Nucleation of superconductivity at a surface in a reversing magnetic field

The linearized Ginzburg–Landau operator H = −∂²/∂x² + (−i∂/∂y − A(x))² + V(x) acts in the continuum half-plane, with ∂ψ/∂x = 0 at x = 0. The field B = A′ is −0.5 for 0 < x < 1, 0 for 1 < x < 2 and 1 for x > 2, and A(0) = 0. V is −0.5 for 0 < x < 1, and otherwise 0. Enclose E, the bottom of the spectrum.

Bounds are rounded outwards (lower ones down, upper ones up), and the least values of G and the parabolas' minima are rounded down. Gaps come from the printed numbers.

Here A = −½x, −0.5 and x − 2.5 in turn. For ψ = e^(iky)f(x), the potential for f is (A − k)² + V, with lowest level E(k).

From above, take f = 63 − 4x − 4x² on 0 < x < 3.5, and 0 elsewhere.
x | ∫f² | ∫f′² | ∫Af² | ∫A²f²
0 to 1 | 53483/15 | 208/3 | −51107/60 | 116237/420
1 to 2 | 34403/15 | 784/3 | −34403/30 | 34403/60
2 to 3.5 | 8523/10 | 1032 | −3411/40 | 23913/280
The best k is ⟨A⟩ ≈ −0.3105, with energy 0.2030 + 0.1394 − 0.0964 − 0.2656 (the last from V), so E ≤ −0.019.

At k = −0.3, for any continuous F, expanding ∫(f′ + Ff)² ≥ 0 bounds E(k) by the least of G = F′ − F² + (A + 0.3)² + V.
x | F | G | least
0 to 0.25 | 0.36x | −0.05 − 0.3x + 0.1204x² | −0.118
0.25 to 0.5 | −0.02 + 0.44x | 0.0296 − 0.2824x + 0.0564x² | −0.098
0.5 to 0.75 | −0.04 + 0.48x | 0.0684 − 0.2616x + 0.0196x² | −0.117
0.75 to 1 | −0.1 + 0.56x | 0.14 − 0.188x − 0.0636x² | −0.112
1 to 1.25 | 0.38 + 0.08x | −0.0244 − 0.0608x − 0.0064x² | −0.111
1.25 to 1.5 | 0.33 + 0.12x | 0.0511 − 0.0792x − 0.0144x² | −0.101
1.5 to 1.75 | 0.27 + 0.16x | 0.1271 − 0.0864x − 0.0256x² | −0.103
1.75 to 2 | 0.2 + 0.2x | 0.2 − 0.08x − 0.04x² | −0.120
2 to 2.25 | −0.12 + 0.36x | 5.1856 − 4.3136x + 0.8704x² | −0.114
2.25 to 2.5 | −0.3 + 0.44x | 5.19 − 4.136x + 0.8064x² | −0.110
above 2.5 | −0.95 + 0.7x | 4.6375 − 3.07x + 0.51x² | 0.017
The boundary term has the right sign, as F(0) = 0 ≥ 0, so E(−0.3) ≥ −0.120, against an uncertified estimate of −0.075.

Outside −3 ≤ k ≤ 2.5, |A − k| ≥ 2.5 for 0 ≤ x ≤ 2. Any zero of A − k then has 2.5 magnetic lengths of uniform field on each side. Cut out with Neumann ends, that oscillator starts above 0.98|B|, and the potential is higher everywhere else, so E(k) ≥ 0.98. In between, E(k) − k² is a minimum of functions linear in k, so it's concave and lies above its chords. Fine step potentials bound E(k) at each node:
k | E(k) ≥ | parabola below E back to the last node (rounded) | its minimum
−3 | 7.016 | – | –
−0.6 | 0.015 | k² + 0.6829k + 0.0648 | 0.015 at −0.6
−0.3 | −0.075 | k² + 0.6000k + 0.0150 | −0.075 at −0.3
0 | 0.006 | k² + 0.5700k + 0.0060 | −0.076 at −0.29
1.1 | 0.976 | k² − 0.2182k + 0.0060 | −0.006 at 0.11
2.5 | 0.999 | k² − 3.5836k + 3.7079 | 0.497 at 1.79
The weakest stretch, −0.3 to 0, gives E ≥ −0.076.

Finite elements at k = −0.293 give E ≤ −0.074694. Adding nodes where the bound is weakest, with each E(k) bounded to five places:
nodes | weakest k | lower | gap/max abs(B) | seconds
2 | 0.30 | −3.9 | 3.8 | 0.5
4 | −0.33 | −0.104 | 0.029 | 0.9
7 | −0.29 | −0.074724 | 3.0e-5 | 1
With 7 nodes, the parabolas stay above the unrounded upper bound outside [−0.3, −0.24], so any minimizing k lies there.

At k = −0.293, ⟨x⟩ ≈ 0.92, ⟨(A − k)²⟩ ≈ 0.0465 and E″ ≈ 1.9, and the regions hold 0.6201, 0.2900 and 0.0899 of the state (uncertified). The band dips at least 1.074 below the bulk Landau level 1.